# A lower bound from local energies: one C–N σ bond and one N–N σ bond of methylhydrazine with its C–N2 bond stretched to 1.65 Å

Methylhydrazine (CH₆N₂, SMILES CNN, with its heavy atoms numbered from the left), with its C–N2 bond stretched from 1.45 to 1.65 Å. Bond lengths in Å: N2–N3 1.42. We keep 4 electrons in 4 atom-centred combinations of RHF/cc-pVDZ orbitals, and freeze the other 22. They are 1 = sp(N2→N3), 2 = sp(N3→N2), 3 = sp(C→N2), 4 = sp(N2→C). Only the Coulomb integrals (pp|qq) and the larger exchange integrals (pq|pq) are kept, and the mean field of the others is included in h. Off-diagonal elements of h that are smaller than 30 millihartree are dropped.

H = Σ h_pq E_pq + ½ Σ (pq|rs) (E_pq E_rs − δ_qr E_ps), where E_pq = a†_p↑ a_q↑ + a†_p↓ a_q↓. It is defined by these rounded integrals, in units of 5 millihartree, with h_pq = h_qp and (pq|rs) = (qp|rs) = (rs|pq). Any others are zero.
h11 = −440, h22 = −355, h33 = −296, h44 = −435, h12 = −90, h14 = −21, h23 = −8, h24 = −10, h34 = −64
(11|11) = 183, (11|22) = 106, (11|33) = 70, (11|44) = 145, (22|22) = 180, (22|33) = 50, (22|44) = 79, (33|33) = 144, (33|44) = 91, (44|44) = 176
(14|14) = 13

Proved bounds are rounded outwards, and the gaps between them come from the printed numbers. Means, estimates and other approximate numbers below are rounded one at a time, so a list of them can miss its exact total in the last digit, and one that shows as zero may just be small. The bounds and gains that are used to compare choices come from unrounded coefficients, so a proof with rounded ones can differ from them. Choices that are combined are tuned again together, so their gains do not simply add.

The aim is to bound the lowest energy E with two up and two down electrons from below, using only a guess at the sizes of the ground state's amplitudes.

## A trial state

For an upper bound use a Gutzwiller state ψ. Start from the determinant with these molecular orbitals, given as unnormalized combinations of orbitals 1 to 4:
two electrons in each of (9, 10, −1, 0) and (0, 0, 10, 9)
Expand it in occupations of the original orbitals, and multiply each term by g_p for every doubly occupied p, with g = (0.9, 0.7, 0.6, 1).
Let z1 be the number of electrons in orbital 1 minus one, m1 its up electrons minus its down electrons, and so on. Summing exactly over the determinants of ψ gives, after rounding,
⟨z⟩ ≈ (0.01, −0.02, −0.11, 0.12)
⟨z²⟩ ≈ (0.39, 0.39, 0.39, 0.39)
The off-diagonal elements of h contribute −299.87 to its energy and the rest of H −938.41, both rounded up, so E ≤ −1238.28.

## One square for each pair of determinants

Choose any positive number u_I for each determinant I. If H connects I and J by the element t, take the vector v = u_J |I⟩ ± u_I |J⟩, with the sign of t. The nonnegative operator |t| v v†/(u_I u_J) has that same element, and has |t| u_J/u_I and |t| u_I/u_J on its diagonal. Subtracting one of these for every such pair leaves a diagonal operator, with the values
e_I = H_II − Σ_J |H_IJ| u_J/u_I, summed over J ≠ I.
So E is at least the lowest of these local energies, which is Barta's inequality. The off-diagonal elements of H are the h_pq, for an electron that moves between p and q, and the exchange integrals (pq|pq), for two opposite spins that change places or a pair that moves. Measure the local energies from −998, the lowest H_II, and write a determinant by what each orbital holds.

Taking every u = 1 gives Gershgorin's bound.

The lowest local energies are those of these determinants, and of any with the same sum:
|↑↓↓↑⟩: 0 − 2·90 − 2·64 − 2·10 = −328
|↑↓↑↓⟩: 13 − 2·90 − 2·64 − 2·21 − 2·8 − 13 = −366
|↑↓02⟩: 50 − 2·90 − 2·64 − 21 − 10 − 8 = −297
So E ≥ −998 − 366 = −1364. The mean local energy, weighted by u², is about −173.86.
That mean is the energy of u itself when the signs are ignored, so no choice of u can give a bound above it.

## Improving the guess

Raising u for a determinant raises its own local energy and lowers its neighbours'. So u should grow where the local energy is lowest. Take u to be a product of factors g^f, like a Jastrow factor, where each f is a simple function of the occupations. These are the families to try:
- each orbital's charge: z1, z2, z3, z4
- Gutzwiller factors: z1², z2², z3², z4²
- spins across the strong hops: m1 m2, m3 m4
- charges across the strong hops: z1 z2, z3 z4
- both ends of a strong hop charged: z1² z2², z3² z4²
- other pairs of charges: z1 z3, z1 z4, z2 z3, z2 z4
- other coupled spins: m1 m4, m2 m3, m2 m4
A family is promising if it accounts for much of the variation in the local energy. So each round shows the share of its variance, weighted by u², that a least-squares fit gains from the family. But the bound depends only on the lowest local energies, so a family helps only if it tells those determinants from their neighbours. The last column is the lowest local energy with that family added, when all the g are tuned to make it highest (computed, not proved). We take the best by that column, for up to four rounds. After each choice we tune the g with a preference for values near 1, round them, and then adjust them in steps of 0.01 to raise the bound. That preference, as well as the rounding, can leave the bound below the value in the table.

## Round 1

| family | share of the variance | lowest local energy |
| --- | --- | --- |
| each orbital's charge | 2% | −366.0 |
| Gutzwiller factors | 19% | −329.5 |
| spins across the strong hops | 48% | −321.5 |
| charges across the strong hops | 35% | −337.8 |
| both ends of a strong hop charged | 0% | −335.7 |
| other pairs of charges | 73% | −336.8 |
| other coupled spins | 15% | −330.2 |

Take spins across the strong hops. Tuning, rounding and adjusting the g gives
u = 0.93^(m1 m2) · 0.87^(m3 m4)

The lowest local energies are those of these determinants, and of any with the same sum, where the ratios are shown rounded:
|↑↓↑↓⟩: 13 − 180·0.930 − 128·0.870 − 58·0.809 − 13·0.655 ≈ −321.20
|↑↓02⟩: 50 − 219·0.93000 − 128·1.14943 ≈ −300.80
|0202⟩: 90 − 180·1.075269 − 128·1.149425 − 71·1.000000 ≈ −321.67
So E ≥ −998 − 321.68 = −1319.68. The mean local energy, weighted by u², is about −187.90.

## Round 2

| family | share of the variance | lowest local energy |
| --- | --- | --- |
| each orbital's charge | 2% | −310.4 |
| Gutzwiller factors | 5% | −302.7 |
| charges across the strong hops | 34% | −285.5 |
| both ends of a strong hop charged | 0% | −289.4 |
| other pairs of charges | 53% | −271.6 |
| other coupled spins | 5% | −302.7 |

Take other pairs of charges. Tuning, rounding and adjusting the g gives
u = 0.82^(m1 m2) · 0.83^(m3 m4) · 2.51^(z1 z3) · 1.62^(z1 z4) · 1.64^(z2 z3) · 1.2^(z2 z4)

The lowest local energies are those of these determinants, and of any with the same sum, where the ratios are shown rounded:
|2↑0↓⟩: 79 − 90·1.53049 − 64·1.54938 − 21·3.06098 − 8·3.02410 − 10·2.21400 − 10·0.31366 ≈ −271.65
|0202⟩: 90 − 180·1.07570 − 128·1.06274 − 42·0.53785 − 16·0.54449 − 13·0.11023 ≈ −272.39
|2002⟩: 161 − 180·1.38255 − 128·1.36590 − 20·0.45167 ≈ −271.73
So E ≥ −998 − 272.4 = −1270.4. The mean local energy, weighted by u², is about −230.59.

## Round 3

| family | share of the variance | lowest local energy |
| --- | --- | --- |
| each orbital's charge | 6% | −261.4 |
| Gutzwiller factors | 7% | −262.8 |
| charges across the strong hops | 7% | −262.8 |
| both ends of a strong hop charged | 8% | −259.7 |
| other coupled spins | 7% | −262.8 |

Take both ends of a strong hop charged. Tuning, rounding and adjusting the g gives
u = 0.57^(m1 m2) · 0.58^(m3 m4) · 1.57^(z1 z3) · 1.38^(z1 z4) · 1.75^(z2 z3) · 1.72^(z2 z4) · 1.44^(z1² z2²) · 1.46^(z3² z4²)

The lowest local energies are those of these determinants, and of any with the same sum, where the ratios are shown rounded:
|↑↑↓↓⟩: 13 − 13·9.149 − 42·2.192 − 20·1.759 − 16·1.728 ≈ −260.83
|↑0↓2⟩: 97 − 90·1.24638 − 21·4.27034 − 64·0.98286 − 10·5.20266 − 8·4.40561 − 10·0.56863 ≈ −260.71
|↑20↓⟩: 108 − 90·1.11465 − 21·4.11400 − 64·1.01744 − 10·4.48246 − 8·5.29341 − 13·1.00000 − 21·0.56417 − 8·0.57855 ≈ −260.48
So E ≥ −998 − 260.83 = −1258.83. The mean local energy, weighted by u², is about −246.88.

## Round 4

| family | share of the variance | lowest local energy |
| --- | --- | --- |
| each orbital's charge | 52% | −250.9 |
| Gutzwiller factors | 1% | −259.5 |
| charges across the strong hops | 1% | −259.5 |
| other coupled spins | 1% | −259.3 |

Take each orbital's charge. Tuning, rounding and adjusting the g gives
u = 0.6^(m1 m2) · 0.58^(m3 m4) · 1.79^(z1 z3) · 1.45^(z1 z4) · 1.99^(z2 z3) · 1.81^(z2 z4) · 1.36^(z1² z2²) · 1.34^(z3² z4²) · 1.04^(z1) · 1.03^(z2) · 0.9^(z3) · 1.04^(z4)

The lowest local energies are those of these determinants, and of any with the same sum, where the ratios are shown rounded:
|↑↓↓↑⟩: 0 − 90·0.824 − 90·0.808 − 64·0.898 − 64·0.673 − 10·0.194 − 10·0.190 ≈ −251.26
|0202⟩: 90 − 180·1.1020 − 128·0.9917 − 42·0.2456 − 16·0.2945 − 13·0.0953 ≈ −251.56
|2002⟩: 161 − 180·1.3628 − 128·1.2502 − 20·0.3409 ≈ −251.15
So E ≥ −998 − 251.57 = −1249.57. The mean local energy, weighted by u², is about −249.02.

## Where the slack is

The bound is about 11.29 below the upper bound. In ψ the squares account for 9.40 of that, and local energies above the lowest for 1.88. Rounding accounts for the remaining 0.01. A perfect u would make all the local energies equal, and give about −1247.11 (computed, not proved), which is the lowest energy if every off-diagonal element of H is made negative. The rest of the way to E is the price of ignoring the signs, which can't all be favourable around every loop of moves.

## Result

So −1249.57 ≤ E ≤ −1238.28 is proved for this Hamiltonian. The window is 11.29 wide (about 56 millihartree). Diagonalizing in floating point gives E ≈ −1239.24, which isn't part of the proof.

# The same method for one C–N σ bond and one N–N σ bond of methylhydrazine with its C–N2 bond stretched to 2.15 Å

Methylhydrazine (CH₆N₂, SMILES CNN, with its heavy atoms numbered from the left), with its C–N2 bond stretched from 1.45 to 2.15 Å. Bond lengths in Å: N2–N3 1.42. We keep 4 electrons in 4 atom-centred combinations of RHF/cc-pVDZ orbitals, and freeze the other 22. They are 1 = sp(N2→N3), 2 = sp(N3→N2), 3 = sp(C→N2), 4 = sp(N2→C). Only the Coulomb integrals (pp|qq) and the larger exchange integrals (pq|pq) are kept, and the mean field of the others is included in h. Off-diagonal elements of h that are smaller than 30 millihartree are dropped.

H = Σ h_pq E_pq + ½ Σ (pq|rs) (E_pq E_rs − δ_qr E_ps), where E_pq = a†_p↑ a_q↑ + a†_p↓ a_q↓. It is defined by these rounded integrals, in units of 5 millihartree, with h_pq = h_qp and (pq|rs) = (qp|rs) = (rs|pq). Any others are zero.
h11 = −418, h22 = −349, h33 = −247, h44 = −383, h12 = −89, h14 = −16, h34 = −30
(11|11) = 183, (11|22) = 106, (11|33) = 56, (11|44) = 137, (22|22) = 180, (22|33) = 44, (22|44) = 78, (33|33) = 124, (33|44) = 67, (44|44) = 149
(14|14) = 12

The aim is to bound the lowest energy E with two up and two down electrons from below, using only a guess at the sizes of the ground state's amplitudes.

## A trial state

For an upper bound use a Gutzwiller state ψ. Start from the determinant with these molecular orbitals, given as unnormalized combinations of orbitals 1 to 4:
two electrons in each of (16, 20, −1, 1) and (1, 0, 20, 13)
Expand it in occupations of the original orbitals, and multiply each term by g_p for every doubly occupied p, with g = (1, 0.65, 0.35, 1).
Summing exactly over the determinants of ψ gives, after rounding,
⟨z⟩ ≈ (−0.01, 0.01, −0.05, 0.05)
⟨z²⟩ ≈ (0.40, 0.39, 0.26, 0.27)
The off-diagonal elements of h contribute −228.454 to its energy and the rest of H −867.436, both rounded up, so E ≤ −1095.89.

## One square for each pair of determinants

The off-diagonal elements of H are the h_pq, for an electron that moves between p and q, and the exchange integrals (pq|pq), for two opposite spins that change places or a pair that moves. Measure the local energies from −921, the lowest H_II, and write a determinant by what each orbital holds.

Taking every u = 1 gives Gershgorin's bound.

The lowest local energies are those of these determinants, and of any with the same sum:
|↑↓↓↑⟩: 0 − 2·89 − 2·30 = −238
|↑↓↑↓⟩: 12 − 2·89 − 2·30 − 2·16 − 12 = −270
|↑↓02⟩: 61 − 2·89 − 2·30 − 16 = −193
So E ≥ −921 − 270 = −1191. The mean local energy, weighted by u², is about −99.67.

## Improving the guess

Take u to be a product of factors g^f, like a Jastrow factor, where each f is a simple function of the occupations. These are the families to try:
- each orbital's charge: z1, z2, z3, z4
- Gutzwiller factors: z1², z2², z3², z4²
- spins across the strong hops: m1 m2, m3 m4
- charges across the strong hops: z1 z2, z3 z4
- both ends of a strong hop charged: z1² z2², z3² z4²
- other pairs of charges: z1 z3, z1 z4, z2 z3, z2 z4
- other coupled spins: m1 m4
The last column is the lowest local energy with that family added, when all the g are tuned to make it highest (computed, not proved).

## Round 1

| family | share of the variance | lowest local energy |
| --- | --- | --- |
| each orbital's charge | 1% | −270.0 |
| Gutzwiller factors | 25% | −230.4 |
| spins across the strong hops | 47% | −222.0 |
| charges across the strong hops | 29% | −237.2 |
| both ends of a strong hop charged | 1% | −235.1 |
| other pairs of charges | 73% | −248.5 |
| other coupled spins | 3% | −253.5 |

Take spins across the strong hops. Tuning, rounding and adjusting the g gives
u = 0.9^(m1 m2) · 0.77^(m3 m4)

The lowest local energies are those of these determinants, and of any with the same sum, where the ratios are shown rounded:
|↑↓↓↑⟩: 0 − 178·0.90 − 60·0.77 ≈ −206.40
|↑↓↑↓⟩: 12 − 178·0.900 − 60·0.770 − 32·0.693 − 12·0.480 ≈ −222.34
|0202⟩: 98 − 178·1.111 − 60·1.299 − 44·1.000 ≈ −221.70
So E ≥ −921 − 222.34 = −1143.34. The mean local energy, weighted by u², is about −120.67.

## Round 2

| family | share of the variance | lowest local energy |
| --- | --- | --- |
| each orbital's charge | 1% | −216.3 |
| Gutzwiller factors | 6% | −211.3 |
| charges across the strong hops | 30% | −200.8 |
| both ends of a strong hop charged | 0% | −204.6 |
| other pairs of charges | 51% | −185.3 |
| other coupled spins | 0% | −218.2 |

Take other pairs of charges. Tuning, rounding and adjusting the g gives
u = 0.81^(m1 m2) · 0.67^(m3 m4) · 1.63^(z1 z3) · 1.88^(z1 z4) · 1.6^(z2 z3) · 2.15^(z2 z4)

The lowest local energies are those of these determinants, and of any with the same sum, where the ratios are shown rounded:
|20↑↓⟩: 79 − 178·1.23457 − 30·0.78059 − 30·0.57508 − 16·0.31163 ≈ −186.41
|0202⟩: 98 − 178·1.05966 − 60·1.28108 − 32·0.53645 − 12·0.08142 ≈ −185.63
|2002⟩: 175 − 178·1.43835 − 60·1.73890 ≈ −185.36
So E ≥ −921 − 186.41 = −1107.41. The mean local energy, weighted by u², is about −164.21.

## Round 3

| family | share of the variance | lowest local energy |
| --- | --- | --- |
| each orbital's charge | 4% | −180.7 |
| Gutzwiller factors | 6% | −183.2 |
| charges across the strong hops | 6% | −183.2 |
| both ends of a strong hop charged | 7% | −182.6 |
| other coupled spins | 0% | −184.8 |

Take each orbital's charge. Tuning, rounding and adjusting the g gives
u = 0.81^(m1 m2) · 0.61^(m3 m4) · 1.53^(z1 z3) · 1.71^(z1 z4) · 1.86^(z2 z3) · 2.42^(z2 z4) · 1.05^(z1) · 1.05^(z2) · 0.89^(z3) · 1.02^(z4)

The lowest local energies are those of these determinants, and of any with the same sum, where the ratios are shown rounded:
|↑↓↓↑⟩: 0 − 178·0.8100 − 30·0.6991 − 30·0.5323 ≈ −181.12
|↑↓↑↓⟩: 12 − 178·0.8100 − 30·0.6991 − 30·0.5323 − 16·0.2974 − 16·0.2807 − 12·0.2441 ≈ −181.30
|20↑↓⟩: 79 − 178·1.2346 − 30·0.6196 − 30·0.6005 − 16·0.2449 ≈ −181.28
So E ≥ −921 − 181.31 = −1102.31. The mean local energy, weighted by u², is about −167.41.

## Round 4

| family | share of the variance | lowest local energy |
| --- | --- | --- |
| Gutzwiller factors | 7% | −179.5 |
| charges across the strong hops | 7% | −179.5 |
| both ends of a strong hop charged | 8% | −179.2 |
| other coupled spins | 0% | −180.6 |

Take both ends of a strong hop charged. Tuning, rounding and adjusting the g gives
u = 0.62^(m1 m2) · 0.53^(m3 m4) · 1.78^(z1 z3) · 1.22^(z1 z4) · 2.61^(z2 z3) · 2.06^(z2 z4) · 0.95^(z1) · 0.95^(z2) · 0.98^(z3) · 1.12^(z4) · 1.31^(z1² z2²) · 1.11^(z3² z4²)

The lowest local energies are those of these determinants, and of any with the same sum, where the ratios are shown rounded:
|↑↓↓↑⟩: 0 − 178·0.8122 − 30·0.6723 − 30·0.5148 ≈ −180.18
|↑↑↓↓⟩: 12 − 12·9.261 − 16·2.941 − 16·2.116 ≈ −180.04
|2002⟩: 175 − 178·1.4178 − 60·1.7128 ≈ −180.14
So E ≥ −921 − 180.19 = −1101.19. The mean local energy, weighted by u², is about −173.69.

## Where the slack is

The bound is about 5.30 below the upper bound. In ψ the squares account for 2.91 of that, and local energies above the lowest for 2.39. A perfect u would make all the local energies equal, and give about −1097.26 (computed, not proved), which is the lowest energy if every off-diagonal element of H is made negative. The rest of the way to E is the price of ignoring the signs, which can't all be favourable around every loop of moves.

## Result

So −1101.19 ≤ E ≤ −1095.89 is proved for this Hamiltonian. The window is 5.30 wide (about 27 millihartree). Diagonalizing in floating point gives E ≈ −1096.82, which isn't part of the proof.

# The same method for one C–N σ bond and one N–N σ bond of methylhydrazine with its C–N2 bond stretched to 3.00 Å

Methylhydrazine (CH₆N₂, SMILES CNN, with its heavy atoms numbered from the left), with its C–N2 bond stretched from 1.45 to 3.00 Å. Bond lengths in Å: N2–N3 1.42. We keep 4 electrons in 4 atom-centred combinations of RHF/cc-pVDZ orbitals, and freeze the other 22. They are 1 = sp(N2→N3), 2 = sp(N3→N2), 3 = sp(C→N2), 4 = p(N2→C). Only the Coulomb integrals (pp|qq) and the larger exchange integrals (pq|pq) are kept, and the mean field of the others is included in h. Off-diagonal elements of h that are smaller than 30 millihartree are dropped.

H = Σ h_pq E_pq + ½ Σ (pq|rs) (E_pq E_rs − δ_qr E_ps), where E_pq = a†_p↑ a_q↑ + a†_p↓ a_q↓. It is defined by these rounded integrals, in units of 5 millihartree, with h_pq = h_qp and (pq|rs) = (qp|rs) = (rs|pq). Any others are zero.
h11 = −396, h22 = −347, h33 = −201, h44 = −341, h12 = −89, h14 = −11, h34 = −13
(11|11) = 182, (11|22) = 106, (11|33) = 42, (11|44) = 132, (22|22) = 180, (22|33) = 37, (22|44) = 79, (33|33) = 107, (33|44) = 46, (44|44) = 131
(14|14) = 11

The aim is to bound the lowest energy E with two up and two down electrons from below, using only a guess at the sizes of the ground state's amplitudes.

## A trial state

For an upper bound use a Gutzwiller state ψ. Start from the determinant with these molecular orbitals, given as unnormalized combinations of orbitals 1 to 4:
two electrons in each of (16, 20, −1, 1) and (1, 0, 20, 7)
Expand it in occupations of the original orbitals, and multiply each term by g_p for every doubly occupied p, with g = (1, 0.65, 0.1, 1).
Summing exactly over the determinants of ψ gives, after rounding,
⟨z⟩ ≈ (0.00, 0.01, −0.02, 0.01)
⟨z²⟩ ≈ (0.40, 0.39, 0.09, 0.10)
The off-diagonal elements of h contribute −190.13 to its energy and the rest of H −811.91, both rounded up, so E ≤ −1002.04.

## One square for each pair of determinants

The off-diagonal elements of H are the h_pq, for an electron that moves between p and q, and the exchange integrals (pq|pq), for two opposite spins that change places or a pair that moves. Measure the local energies from −854, the lowest H_II, and write a determinant by what each orbital holds.

Taking every u = 1 gives Gershgorin's bound.

The lowest local energies are those of these determinants, and of any with the same sum:
|↑↓↓↑⟩: 0 − 2·89 − 2·13 = −204
|↑↓↑↓⟩: 11 − 2·89 − 3·11 − 2·13 = −226
|02↑↓⟩: 76 − 2·89 − 2·13 − 11 = −139
So E ≥ −854 − 226 = −1080. The mean local energy, weighted by u², is about −71.89.

## Improving the guess

Take u to be a product of factors g^f, like a Jastrow factor, where each f is a simple function of the occupations. These are the families to try:
- each orbital's charge: z1, z2, z3, z4
- Gutzwiller factors: z1², z2², z3², z4²
- spins across the strong hops: m1 m2
- charges across the strong hops: z1 z2
- both ends of a strong hop charged: z1² z2²
- other pairs of charges: z1 z3, z1 z4, z2 z4, z3 z4
- other coupled spins: m1 m4, m3 m4
The last column is the lowest local energy with that family added, when all the g are tuned to make it highest (computed, not proved).

## Round 1

| family | share of the variance | lowest local energy |
| --- | --- | --- |
| each orbital's charge | 1% | −226.0 |
| Gutzwiller factors | 32% | −183.8 |
| spins across the strong hops | 36% | −182.7 |
| charges across the strong hops | 18% | −189.7 |
| both ends of a strong hop charged | 2% | −188.9 |
| other pairs of charges | 52% | −194.0 |
| other coupled spins | 36% | −186.2 |

Take spins across the strong hops. Tuning, rounding and adjusting the g gives
u = 0.8^(m1 m2)

The lowest local energies are those of these determinants, and of any with the same sum, where the ratios are shown rounded:
|↑↓↑↓⟩: 11 − 200·0.80 − 26·1.00 − 11·0.64 ≈ −182.04
|02↑↓⟩: 76 − 178·1.25 − 37·1.00 ≈ −183.50
|0202⟩: 105 − 178·1.25 − 59·1.00 ≈ −176.50
So E ≥ −854 − 183.5 = −1037.5. The mean local energy, weighted by u², is about −82.01.

## Round 2

| family | share of the variance | lowest local energy |
| --- | --- | --- |
| each orbital's charge | 1% | −180.7 |
| Gutzwiller factors | 33% | −169.1 |
| charges across the strong hops | 49% | −171.7 |
| both ends of a strong hop charged | 4% | −171.7 |
| other pairs of charges | 46% | −158.0 |
| other coupled spins | 24% | −173.5 |

Take other pairs of charges. Tuning, rounding and adjusting the g gives
u = 0.81^(m1 m2) · 0.9^(z1 z3) · 3.03^(z1 z4) · 4.25^(z2 z4) · 2.24^(z3 z4)

The lowest local energies are those of these determinants, and of any with the same sum, where the ratios are shown rounded:
|02↑↓⟩: 76 − 178·1.234568 − 13·0.563561 − 13·0.353641 − 11·0.235294 ≈ −158.26
|0202⟩: 105 − 178·0.97797 − 48·1.77443 − 11·0.34295 ≈ −158.02
|0220⟩: 193 − 178·1.5585 − 26·2.8277 ≈ −157.93
So E ≥ −854 − 158.27 = −1012.27. The mean local energy, weighted by u², is about −83.15.

## Round 3

| family | share of the variance | lowest local energy |
| --- | --- | --- |
| each orbital's charge | 1% | −156.3 |
| Gutzwiller factors | 33% | −153.7 |
| charges across the strong hops | 23% | −154.4 |
| both ends of a strong hop charged | 20% | −155.1 |
| other coupled spins | 23% | −152.5 |

Take other coupled spins. Tuning, rounding and adjusting the g gives
u = 0.82^(m1 m2) · 0.93^(z1 z3) · 1.91^(z1 z4) · 2.47^(z2 z4) · 0.98^(z3 z4) · 1.02^(m1 m4) · 0.37^(m3 m4)

The lowest local energies are those of these determinants, and of any with the same sum, where the ratios are shown rounded:
|↑↓↓↑⟩: 0 − 178·0.8039 − 26·0.3701 ≈ −152.72
|↑↓↑↓⟩: 11 − 178·0.8364 − 26·0.3851 − 22·0.1620 − 11·0.0921 ≈ −152.47
|02↑↓⟩: 76 − 89·1.2439 − 89·1.1956 − 13·0.4541 − 13·0.3139 − 11·0.1498 ≈ −152.75
So E ≥ −854 − 152.75 = −1006.75. The mean local energy, weighted by u², is about −136.68.

## Round 4

| family | share of the variance | lowest local energy |
| --- | --- | --- |
| each orbital's charge | 1% | −150.8 |
| Gutzwiller factors | 7% | −151.9 |
| charges across the strong hops | 0% | −152.5 |
| both ends of a strong hop charged | 1% | −152.4 |

Take each orbital's charge. Tuning, rounding and adjusting the g gives
u = 0.81^(m1 m2) · 0.9^(z1 z3) · 1.82^(z1 z4) · 2.42^(z2 z4) · 1.02^(m1 m4) · 0.38^(m3 m4) · 0.99^(z1) · 1.01^(z2) · 0.99^(z3) · 1.01^(z4)

The lowest local energies are those of these determinants, and of any with the same sum, where the ratios are shown rounded:
|↑↓↓↑⟩: 0 − 89·0.8102 − 89·0.7784 − 13·0.3801 − 13·0.3652 ≈ −151.07
|↑↓↑↓⟩: 11 − 89·0.8429 − 89·0.8098 − 13·0.3954 − 13·0.3799 − 11·0.1760 − 11·0.1691 − 11·0.0947 ≈ −151.01
|02↑↓⟩: 76 − 89·1.2343 − 89·1.1864 − 13·0.4639 − 13·0.3113 − 11·0.1539 ≈ −151.21
So E ≥ −854 − 151.22 = −1005.22. The mean local energy, weighted by u², is about −135.74.

## Where the slack is

The bound is about 3.18 below the upper bound. In ψ the squares account for 2.42 of that, and local energies above the lowest for 0.75. Rounding accounts for the remaining 0.01. A perfect u would make all the local energies equal, and give about −1003.02 (computed, not proved), which is the lowest energy if every off-diagonal element of H is made negative. The rest of the way to E is the price of ignoring the signs, which can't all be favourable around every loop of moves.

## Result

So −1005.22 ≤ E ≤ −1002.04 is proved for this Hamiltonian. The window is 3.18 wide (about 16 millihartree). Diagonalizing in floating point gives E ≈ −1002.73, which isn't part of the proof.